Three electrons in a triple well, in one dimension

Three electrons (ħ = m = 1) move in the continuum on the whole line, in the potential v(x) = −5/cosh²((x + 2.5)/0.75) − 5/cosh²(x/0.75) − 5/cosh²((x − 2.5)/0.75). They have the softened Coulomb repulsion w(r) = 2/√(r² + 0.0625). E is the lowest doublet, and E′ the lowest quartet.

Bounds, including those on v, orbital energies and Onsager's cost, are rounded outwards (lower ones down, upper ones up). Gaps come from the printed numbers.

Cutting the line at ±6 with Neumann conditions can only lower E, and v ≥ −0.002 outside. With one, two or three electrons out there, their repulsion dropped and the rest bounded as below, the energy is at least −6.294 − 0.002 = −6.296, −3.450 − 2 × 0.002 = −3.454 or −3 × 0.002 = −0.006. So a lower bound for |x| < 6 holds on the whole line, up to −6.296.

Inside the cuts, orbitals 1 to 5 have energies of at least −3.450, −3.346, −3.281, −1.249, −0.839. Dropping w gives E ≥ −2 × 3.450 − 3.346 = −10.246.

Onsager: w is positive definite, so the three electrons with countercharges 0.6, 0.6 and 0.6 at −2.5, 0 and 2.5 have energy ≥ 0, self-terms included. In place of their repulsion, v gains 0.6w(|x + 2.5|) + 0.6w(|x|) + 0.6w(|x − 2.5|), at a cost of ½(3 + 0.6² + 0.6² + 0.6²)w(0) + 0.72w(2.5) + 0.36w(5) ≤ 17.037. The new levels inside the cuts give E ≥ 2 × 0.184 + 0.256 − 17.037 = −16.413, worse than dropping w.

A preliminary trial state gives E ≤ −7.97. Bazley's inequality w ≥ P[P(w + c)⁻¹P]⁻¹P − c holds for any projection P and shift c > 0. If P keeps the orbital products with energy under the cutoff −7.97 + 3c, all others stay at or above −7.97, and a finite matrix gives the bound. Projected singly, the pairs in the orbitals (1,1,2), even or odd under exchange, would trade means for harmonic means:
pair | number | ⟨w⟩ | 1/⟨1/(w + 0.2)⟩ − 0.2
(1,1) even | 1 | 2.551 | 1.295
(1,2) odd | 1.5 | 1.403 − 0.697 ≈ 0.706 | 0.621
(1,2) even | 0.5 | 1.403 + 0.697 ≈ 2.100 | 1.168
First order is about −10.246 + 2.551 + 1.5 × 0.706 + 0.5 × 2.100 ≈ −5.586. The cutoff −7.37 keeps 26 doublets and gives −7.992. That matrix's lowest state has the opposite parity to the best trial state, whose main configurations in the first eight orbitals have these uncertified weights.
orbitals | energy | in the best trial state
(1,1,2) | −2 × 3.450 − 3.346 = −10.246 | 0.3681
(1,2,3) | −3.450 − 3.346 − 3.281 = −10.077 | 0.3229
(2,3,3) | −3.346 − 2 × 3.281 = −9.908 | 0.2912
(1,2,5) | −3.450 − 3.346 − 0.839 = −7.635 | 0.0059
(1,1,4) | −2 × 3.450 − 1.249 = −8.149 | 0.0031
(1,3,4) | −3.450 − 3.281 − 1.249 = −7.980 | 0.0031
(3,3,4) | −2 × 3.281 − 1.249 = −7.811 | 0.0023
all others | – | 0.0034

Rayleigh–Ritz with walls at ±6 gives upper bounds, and gaps are relative to w's effect, 2.27.
c | cutoff | Neumann states | lower | upper | gap | time
0.2 | −7.37 | 26 | −7.992 | −7.964 | 1.2% | 50 ms
0.7 | −5.87 | 63 | −7.9783 | −7.9704 | 0.35% | 60 ms
1.5 | −3.47 | 166 | −7.97511 | −7.97448 | 0.028% | 80 ms
3 | 1.03 | 565 | −7.97481 | −7.97466 | 0.0066% | 0.24 s
5 | 7.03 | 1391 | −7.974753 | −7.974689 | 0.0028% | 1.7 s
So −7.974753 ≤ E ≤ −7.974689. The trial state has ⟨Σw⟩ ≈ 2.07 and largest natural occupations 1.086, 1.000, 0.912, 0.001, with 1.00, 1.00 and 1.00 electrons nearest to x = −2.5, 0 and 2.5.

The same method encloses the other state.
state | bound without w (inside the cuts) | main orbitals and weight | lower | upper | minus E
lowest quartet | −10.077 | (1,2,3), 98% | −7.971319 | −7.971269 | [0.003370, 0.003484]

Other repulsions give:
w | E | E′ − E
0.2/√(r² + 0.0625) | [−9.91258, −9.91207] | [0.05134, 0.05187]
0.5/√(r² + 0.0625) | [−9.56343, −9.56296] | [0.02209, 0.02261]
1/√(r² + 0.0625) | [−9.02278, −9.02246] | [0.00989, 0.01028]
3/√(r² + 0.0625) | [−6.94895, −6.94886] | [0.00137, 0.00155]